Branching on symmetry in a 2-RDM bound: 4 electrons in 6 orbitals of dihydroxycarbene

Dihydroxycarbene (CH₂O₂, SMILES O[C]O, with its heavy atoms numbered from the left). Bond lengths in Å: O3–H5 0.99. We keep 4 electrons in 6 localized RHF/6-31G* orbitals, and freeze the other 20. Filled in the mean field: 1 = σ(O3–H5), 2 = p(O3). Empty: 3 = p(C), 4 = σ*(O3–H5), 5 = outer p(O3), 6 = outer hybrid(O3). Outer orbitals lie beyond the valence shells.

H = Σ h_pq E_pq + ½ Σ (pq|rs)(E_pq E_rs − δ_qr E_ps), where E_pq = a_p†a_q + b_p†b_q, and a and b annihilate up and down electrons. Our bounds are for this finite model, defined by these rounded integrals, with h_pq = h_qp, (pq|rs) = (qp|rs) = (rs|pq) and all others zero. Repulsion integrals under 12 were replaced by their mean field. All energies are in millihartree.
h11 = −2973, h22 = −2474, h33 = −1206, h44 = −1767, h55 = −984, h66 = −605, h14 = −386, h16 = 263, h23 = 319, h25 = 420, h35 = −238, h46 = 201
(11|11) = 825, (11|22) = 610, (11|33) = 343, (11|44) = 700, (11|55) = 543, (11|66) = 571, (22|22) = 706, (22|33) = 414, (22|44) = 530, (22|55) = 610, (22|66) = 536, (33|33) = 566, (33|44) = 314, (33|55) = 363, (33|66) = 342, (44|44) = 670, (44|55) = 484, (44|66) = 501, (55|55) = 567, (55|66) = 485, (66|66) = 494
(12|12) = 47, (14|14) = 182, (15|15) = 18, (16|16) = 74, (23|23) = 70, (24|24) = 21, (25|25) = 130, (26|26) = 33, (35|35) = 38, (45|45) = 20, (46|46) = 72, (56|56) = 32
(11|14) = 93, (11|16) = −122, (11|23) = −111, (11|25) = −128, (11|35) = 78, (11|46) = −145, (22|14) = 159, (22|16) = −63, (22|23) = −115, (22|25) = −163, (22|35) = 95, (22|46) = −103, (33|14) = 58, (33|23) = 50, (33|25) = −54, (33|35) = −15, (33|46) = −28, (44|14) = 25, (44|16) = −96, (44|23) = −90, (44|25) = −110, (44|35) = 66, (44|46) = −99, (55|14) = 126, (55|16) = −55, (55|23) = −100, (55|25) = −129, (55|35) = 80, (55|46) = −92, (66|14) = 107, (66|16) = −62, (66|23) = −75, (66|25) = −85, (66|35) = 56, (66|46) = −88
(12|13) = −18, (12|24) = 25, (12|26) = 15, (12|45) = −26, (12|56) = 30, (14|16) = −65, (14|23) = −47, (14|25) = −90, (14|35) = 43, (14|46) = −78, (15|24) = −15, (15|26) = 12, (16|23) = 29, (16|25) = 58, (16|35) = −26, (16|46) = 60, (23|25) = 59, (23|35) = −43, (23|46) = 36, (24|45) = −15, (24|56) = 13, (25|35) = −54, (25|46) = 58, (26|56) = 19, (35|46) = −30, (45|56) = −18

We want a narrow window on the energy E of the lowest singlet. Does symmetry help more than further positivity conditions? The variational 2-RDM (two-electron reduced density matrix) lower bound, or bootstrap, is a semidefinite program. Its unknowns are the one- and two-body moments (expectation values), and it minimizes ⟨H⟩ under conditions that the true state meets. The moments that it finds, the minimizer, need not be those of any state. They can be taken real, and averaged over spin rotations and the changes of orbitals' signs that leave H unchanged. We start with the sum rules ⟨N⟩ = 4, ⟨E_pq N⟩ = 4⟨E_pq⟩ and ⟨S²⟩ = 0, and with ⟨O†O⟩ ≥ 0 for every O that removes two electrons (the P condition), adds two (Q) or moves one (G). Our plan from the start is to branch on a symmetry. In the first step we compare that with some cheap conditions, and then we set a target for the gap. At each later step we try further conditions, going on to larger ones, up to a limit, if none gains much. We shortlist them by their results, and from that list keep the cheapest that meets the target, or else the cheapest that gains at least nine tenths as much as the best.

For orbital 1, say, α1 = a1†a1, β1 = b1†b1, α1′ = 1 − α1, n1 = E11, m1 = 2 − n1, and s1 and d1 project on single and double occupation. A configuration lists the number of electrons in each orbital. The upper bound comes from a trial state, here the lowest singlet eigenvector, at −7065.459. Its main configurations, with their weights rounded down, are 220000 97.9%, 020200 0.67%, 110110 0.28%, 202000 0.27%, 200020 0.18%, 201010 0.18%. Numbers are computed in floating point unless they are called proved. Proved bounds are rounded outwards. Unproved energies and gains can be off by 1 in their last digit, as we round them so that they add up. Working uses the printed numbers, an expectation value given without working uses the unrounded moments, and a 0 may be a small number rounded.

Step 1. P, Q and G give −7066.814, which leaves a gap of 1.355. We show a few of the moments, rounded, in units of 10⁻⁵. We mostly pick ones that differ a lot from the trial state's, or that a test below depends on.
moment | meaning | trial state | minimizer
d4 | σ*(O3–H5) doubly occupied | 700 | 766
d6 | outer hybrid(O3) doubly occupied | 30 | 54
m1m2 | holes in σ(O3–H5) times holes in p(O3) | 599 | 929
m1n3 | holes in σ(O3–H5) times electrons in p(C) | 232 | 430
n3n4 | electrons in p(C) times electrons in σ*(O3–H5) | 202 | 378
E41² | a pair from σ(O3–H5) to σ*(O3–H5) | −16425 | −17159
E52² | a pair from p(O3) to outer p(O3) | −8712 | −9362
Against the trial state, the minimizer changes the terms of H that move no electrons by +2.40. Among the others, it saves most on moving a pair from σ(O3–H5) to σ*(O3–H5) (−1.34), then a pair from p(O3) to outer p(O3) (−0.85), then two electrons from σ(O3–H5) and p(O3) to p(C) and σ*(O3–H5) (−0.51).
With K = n3 + n4 + n5 + n6 electrons excited, ⟨K(K − 1)⟩/⟨K⟩ would be 1 for double excitations alone. It is 1.01 in the trial state and 1.18 in the minimizer, whose excitations come in larger bunches.

To find the numbered tests, we scan thousands of simple inequalities at the minimizer, and pick a few that it breaks, favouring short ones with a large estimated gain.

Erdahl's T2 condition is ⟨O†O + OO†⟩ ≥ 0 for any sum O of products of a creator followed by two annihilators. The three-body terms cancel.
(1) This tests the amplitude for moving an electron from σ*(O3–H5) to outer hybrid(O3) with the T2 operators u = b6†a1a6, v = b4†a1a4 and w = b4†a1a6, writing (u,v) for ⟨u†v + vu†⟩.
(u,u) = ⟨α1α6β6′ + α1′α6′β6⟩ = ⟨α6 − α1′α6 + α1′β6 − α6β6⟩ = 112 − 108 + 67 − 54 = 17
(v,v) = ⟨α1α4β4′ + α1′α4′β4⟩ = ⟨α4 − α1′α4 + α1′β4 − α4β4⟩ = 1003 − 1001 + 793 − 766 = 29
(w,w) = ⟨α1β4′α6 + α1′β4α6′⟩ = ⟨α6 + α1′β4 − α1′α6 − β4α6⟩ = 112 + 793 − 108 − 34 = 763
(u,v) = ⟨−a4†b6†b4a6⟩ = −17
(u,w) = ⟨b6†b4α1′ − b6†b4α6⟩ = −167 − (−29) = −138
(v,w) = ⟨a6†a4 − a6†a4α1′ − a6†a4β4⟩ = −251 − (−253) − (−133) = 135
For O = 8u − 3v + 2w, (O,O) = 64(17) + 9(29) + 4(763) − 48(−17) + 32(−138) − 12(135) = −819, which is impossible. The trial state gives 410. Mixing in 819/1229 ≈ 67% of the trial state would repair it, so alone it can close at most that much of the gap.

T1 is like T2, but for products of three annihilators. Braces limit O to some orbitals. Doublet or quartet limits O to that spin. We can ask that a few orbitals have a positive reduced density matrix, with only the electron numbers and spins that the other orbitals can complete. Its higher moments are new unknowns, shared with any other condition on those orbitals.
A condition's cost is its number of Lagrange multipliers: one for an equation or inequality, and r(r + 1)/2 for each spin block with r rows, which makes 2034 for P, Q and G. Its least eigenvalue is that of its matrix at the current minimizer, in the moments' units, with a row for each distinct product of operators. Its gain is the rise in the bound when we add it and solve again. A density matrix has a row for each allowed state. Higher moments are chosen to make the least eigenvalue as large as possible, even where kept conditions share them.
To search for good orbitals for a type of condition, we estimate the gains of many choices, solve with up to three of the most promising, and list the best. Other candidates may just take the orbitals of a numbered test. In all we solve with 11 conditions, and list 5.
condition | cost | least eigenvalue | gain
(1) alone | 1 | – | 0.055
density matrix of {1,4,6} | 91 | −3.0 | 0.179
quartet T1 | 210 | 1.8 | 0.000
T1 on {1,2,4,6} | 220 | −24 | 0.090
quartet T2 on {1,2,4,6} | 300 | −18 | 0.188

Now consider symmetry. Every term of H changes the number of electrons in {1,4,6} by an even amount, so an eigenstate can be taken to have a definite parity there, which is that of the number of singly occupied orbitals.
{1,4,6} is even in the trial state, which requires four inequalities. The minimizer does worst on −s1 + s4 + s6 ≥ 0, with ⟨−s1 + s4 + s6⟩ = −516 + 472 + 115 = 71, which passes this test.

We can add the density matrix of such a set with both parities, or branch: solve once with only its even states and once with only its odd ones, and take the lower of the two bounds.
orbitals | both parities | even | odd | gain
{1,4,6} | −7066.635 | −7066.627 | −6484.997 | 0.187
As planned, we branch on {1,4,6}, which gains less than the best of the conditions above, even though we put a low cap on their cost. The density matrix with both parities already gives 0.179 of that gain. Adding all of T1 instead would gain 0.620 at a cost of 2695. The odd branch is already above the trial state, so only the even one needs more work, and its gap is 1.168. We set a target of 0.2. From now on, a density matrix keeps only the states that can occur in that branch.

Step 2.
moment | meaning | trial state | minimizer
d4 | σ*(O3–H5) doubly occupied | 700 | 756
d6 | outer hybrid(O3) doubly occupied | 30 | 38
m1m2 | holes in σ(O3–H5) times holes in p(O3) | 599 | 917
m1n3 | holes in σ(O3–H5) times electrons in p(C) | 232 | 472
E41² | a pair from σ(O3–H5) to σ*(O3–H5) | −16425 | −17059
⟨K(K − 1)⟩/⟨K⟩ is 1.18, against 1.01 in the trial state.

The negative eigenvalues of the whole T1 matrix, over spin orbitals, add up to −1052 in those units, with most weight on products of the orbitals 124 (14%), 123 (11%), 114 (8%) and 144 (6%). Those of T2 add up to −7662, led by 2†14 (5%), 2†12 (4%), 4†23 (4%) and 3†14 (3%).

(2) This tests the amplitude for moving two electrons from p(O3) and σ*(O3–H5) to σ(O3–H5) and outer p(O3) with the T2 operators u = b4†a1a4, v = b6†a1a6 and w = b5†a2a4.
(u,u) = ⟨α1α4β4′ + α1′α4′β4⟩ = ⟨α4 − α1′α4 + α1′β4 − α4β4⟩ = 999 − 995 + 781 − 756 = 29
(v,v) = ⟨α1α6β6′ + α1′α6′β6⟩ = ⟨α6 − α1′α6 + α1′β6 − α6β6⟩ = 104 − 100 + 60 − 38 = 26
(w,w) = ⟨α2α4β5′ + α2′α4′β5⟩ = ⟨α4 − α2′α4 + α2′β5 − α4β5⟩ = 999 − 184 + 334 − 111 = 1038
(u,v) = ⟨−a4†b6†b4a6⟩ = −27
(u,w) = ⟨−a1†b5†b4a2⟩ = −124
(v,w) = 0
For O = 8u + 7v + w, (O,O) = 64(29) + 49(26) + 1038 + 112(−27) + 16(−124) + 14(0) = −840, which is impossible. The trial state gives 297.

Three sets in braces give the orbitals for each of O's three factors.
We solve with 15 conditions, and list 8.
condition | cost | least eigenvalue | gain
(2) with any coefficients | 6 | −7.2 | 0.065
T2 on {1,4}†{4}{2,3,5} | 99 | −74 | 0.089
doublet T2 on {2,5}†{1,4}{4,6} | 105 | −25 | 0.074
T1 on {1,4}{1,4}{2,3,4,5} | 111 | −44 | 0.084
quartet T2 on {1,4}†{1,3,4,5}{2,3,4,5} | 210 | −46 | 0.162
quartet T2 on {1,2,4,6} | 300 | −15 | 0.063
density matrix of {1,2,3,4} | 364 | −8.3 | 0.260
T2 on {4,5,6}†{1,2}{4,6} | 378 | −16 | 0.103
We keep the density matrix of {1,2,3,4}, and the gap falls to 0.908.

Step 3.
moment | meaning | trial state | minimizer
d4 | σ*(O3–H5) doubly occupied | 700 | 734
d6 | outer hybrid(O3) doubly occupied | 30 | 39
m1 | holes in σ(O3–H5) | 2079 | 2166
m2 | holes in p(O3) | 1998 | 2084
E52² | a pair from p(O3) to outer p(O3) | −8712 | −9331

The negative eigenvalues of T1 add up to −192, led by 125 (19%), 124 (14%), 225 (10%) and 115 (10%). Those of T2 add up to −2424, led by 4†15 (4%), 5†25 (4%), 4†25 (3%) and 1†12 (3%).

(3) This tests the amplitude for moving two electrons from p(O3) and σ*(O3–H5) to σ(O3–H5) and outer p(O3) with the T2 operators u = b6†a1a6, v = b4†a1a4, w = b5†a2a4 and x = b5†a2a6.
(u,u) = ⟨α1α6β6′ + α1′α6′β6⟩ = ⟨α6 − α1′α6 + α1′β6 − α6β6⟩ = 28
(v,v) = ⟨α1α4β4′ + α1′α4′β4⟩ = ⟨α4 − α1′α4 + α1′β4 − α4β4⟩ = 40
(w,w) = ⟨α2α4β5′ + α2′α4′β5⟩ = ⟨α4 − α2′α4 + α2′β5 − α4β5⟩ = 1090
(x,x) = ⟨α2β5′α6 + α2′β5α6′⟩ = ⟨α6 + α2′β5 − α2′α6 − β5α6⟩ = 367
(u,v) = ⟨−a4†b6†b4a6⟩ = −27
(u,w) = 0
(u,x) = ⟨−a2†b6†b5a1⟩ = 49
(v,w) = ⟨−a1†b5†b4a2⟩ = −131
(v,x) = 0
(w,x) = ⟨a6†a4 − a6†a4α2′ − a6†a4β5⟩ = −158
For O = 11u + 10v + w − x, (O,O) = 121(28) + 100(40) + 1090 + 367 + 220(−27) + 22(0) − 22(49) + 20(−131) − 20(0) − 2(−158) = −477, which is impossible. The trial state gives 450.

T2′ extends T2 by letting each of its two squares add its own single annihilators, on any of the same orbitals, to O.
We solve with 23 conditions, and list 11.
condition | cost | least eigenvalue | gain
(3) with any coefficients | 10 | −2.3 | 0.015
doublet T1 on {1}{1,2}{3,4,5,6} | 78 | −6.7 | 0.010
density matrix of {1,2,3,5} | 159 | −3.4 | 0.289
quartet T2 on {1,4}†{1,3,4,5}{2,3,4,5} | 210 | −11 | 0.042
quartet T2 on {1,4,5,6}†{1,4,6}{2,4,6} | 300 | −8.5 | 0.055
T2′ on {4,6}†{2,5}{4,6} | 336 | −2.3 | 0.001
T2 on {1,4}†{1,4}{2,3,5} | 378 | −11 | 0.042
doublet T2 on {2,3,5}†{1,4,6}{1,4,6} | 378 | −22 | 0.082
T2′ on {1,3,4,5,6}†{1,2}{1,2} | 543 | −16 | 0.301
T2 on {1,4,6}†{2,5}{1,4,6} | 837 | −16 | 0.090
T1 on {1,2,3,4,5} | 875 | −12 | 0.033
We keep the density matrix of {1,2,3,5}, and the gap falls to 0.619.

Step 4. The unit is now 10⁻⁴.
moment | meaning | trial state | minimizer
m1 | holes in σ(O3–H5) | 208 | 214
m2 | holes in p(O3) | 200 | 206
n4 | electrons in σ*(O3–H5) | 192 | 198
E41² | a pair from σ(O3–H5) to σ*(O3–H5) | −1642 | −1664
E52² | a pair from p(O3) to outer p(O3) | −871 | −901
Against the trial state, the minimizer changes the terms of H that move no electrons by +1.37. Among the others, it saves most on moving a pair from σ(O3–H5) to σ*(O3–H5) (−0.40), then a pair from p(O3) to outer p(O3) (−0.39), then two electrons from σ(O3–H5) and p(O3) to p(C) and σ*(O3–H5) (−0.36).

The negative eigenvalues of T1 add up to −22, led by 125 (16%), 124 (14%), 126 (9%) and 115 (9%). Those of T2 add up to −186, led by 4†15 (4%), 5†14 (4%), 4†25 (4%) and 5†26 (3%).

A triangle inequality says that the probabilities of an occupation pattern on three spin orbitals and of its opposite have a nonnegative sum.
We solve with 8 conditions, and list 5.
condition | cost | least eigenvalue | gain
density matrix of {1,2,4,6} | 159 | −0.19 | 0.194
all triangle inequalities | 440 | 0.97 | 0.000
doublet T1 on {1,4,6}{1,4,6}{2,3,4,5,6} | 630 | −2.4 | 0.119
quartet T2 on {2,4,5,6}†{1,4,5,6}{2,4,5,6} | 820 | −0.71 | 0.083
T2 on {1,4,6}†{2,5}{1,4,6} | 837 | −0.94 | 0.062
We keep the density matrix of {1,2,4,6}, and the gap falls to 0.425.

Step 5.
moment | meaning | trial state | minimizer
m1 | holes in σ(O3–H5) | 208 | 212
m2 | holes in p(O3) | 200 | 206
n3 | electrons in p(C) | 103 | 107
E41E32 | electrons from σ(O3–H5) to σ*(O3–H5) and from p(O3) to p(C) | 841 | 877
E41E52 | electrons from σ(O3–H5) to σ*(O3–H5) and from p(O3) to outer p(O3) | 1024 | 1043

The negative eigenvalues of T1 add up to −6, led by 124 (19%), 125 (18%), 115 (11%) and 225 (10%). Those of T2 add up to −57, led by 4†14 (5%), 4†15 (5%), 2†12 (3%) and 1†12 (3%).

We solve with 20 conditions, and list 11.
condition | cost | least eigenvalue | gain
density matrix of {1,2,4,5} | 364 | −0.04 | 0.086
T1 on {1,4,6}{1,4,6}{2,3,5} | 423 | −0.70 | 0.039
T2′ on {2,3,4,5,6}†{1,2}{1,2} | 543 | −0.48 | 0.078
doublet T1 on {1,4,6}{1,4,6}{2,3,4,5,6} | 630 | −0.70 | 0.039
quartet T2 on {1,3,4,6}†{1,3,4,5}{2,3,4,5} | 820 | −0.40 | 0.025
T1 on {1,2,4,5,6} | 875 | −0.06 | 0.001
T2 on {1,4,6}†{1,4,6}{2,3,5} | 1863 | −0.71 | 0.071
doublet T1 | 2485 | −1.2 | 0.058
all of T1 | 2695 | −1.2 | 0.058
T2′ on {1,2,3,4} | 2928 | 1.4 | 0.000
T2′ on {2,3,4,5,6}†{1,2,5,6}{1,2,5,6} | 4743 | −0.74 | 0.183
We keep T2′ on {2,3,4,5,6}†{1,2,5,6}{1,2,5,6}, and the gap falls to 0.242.

Step 6. The unit is now 10⁻⁵.
moment | meaning | trial state | minimizer
m1 | holes in σ(O3–H5) | 2079 | 2112
m2 | holes in p(O3) | 1998 | 2039
n4 | electrons in σ*(O3–H5) | 1920 | 1955
E41² | a pair from σ(O3–H5) to σ*(O3–H5) | −16425 | −16567
E41E32 | electrons from σ(O3–H5) to σ*(O3–H5) and from p(O3) to p(C) | 8414 | 8706

The negative eigenvalues of T1 add up to −94, led by 124 (20%), 125 (17%), 115 (11%) and 225 (11%). Those of T2 add up to −758, led by 4†15 (5%), 5†14 (4%), 1†12 (4%) and 4†14 (4%).

We solve with 9 conditions, and list 8.
condition | cost | least eigenvalue | gain
density matrices of {1,3,6}, {1,4,5}, {1,5,6} and {2,3,6} | 320 | 0.11 | 0.000
density matrix of {1,2,4,5} | 364 | −0.73 | 0.037
doublet T2 on {2,3,4,5,6}†{1,4}{1,2,5} | 1540 | −5.3 | 0.003
doublet T1 | 2485 | −24 | 0.034
all of T1 | 2695 | −24 | 0.034
quartet T2 | 4095 | −16 | 0.062
T2 on {2,3,4,5,6}†{1,4,6}{2,4,5} | 4475 | −12 | 0.014
T2 on {1,2,3,4,5,6}†{1,2,4,6}{1,2,4,5,6} | 12270 | −18 | 0.043
We keep quartet T2, and the gap falls to 0.180.

That meets the target. Without branching, the same additions and the density matrix of {1,4,6} with both parities would leave 0.196. For comparison, the even branch would leave 0.614 with all of T1 at a cost of 2695, or 0.045 with all of T2′ at a cost of 30201.

For the conditions that we kept, the Lagrange multipliers write H as a constant plus terms with nonnegative expectation values (a sum-of-squares certificate, too long to print). Rounding them and the trial state, checking in exact arithmetic and rounding the result outwards proves that the odd branch is at least −6484.998, and that −7065.639 ≤ E ≤ −7065.458.
Evaluating the certificate in the trial state shows where the remaining gap is, rounded so as to add up: 0.010 in P, 0.005 in Q, 0.100 in G, 0.004 in the density matrix of {1,2,3,4}, 0.003 in the density matrix of {1,2,3,5}, 0.008 in the density matrix of {1,2,4,6}, 0.032 in T2′ on {2,3,4,5,6}†{1,2,5,6}{1,2,5,6} and 0.018 in quartet T2. The other condition has under 0.001.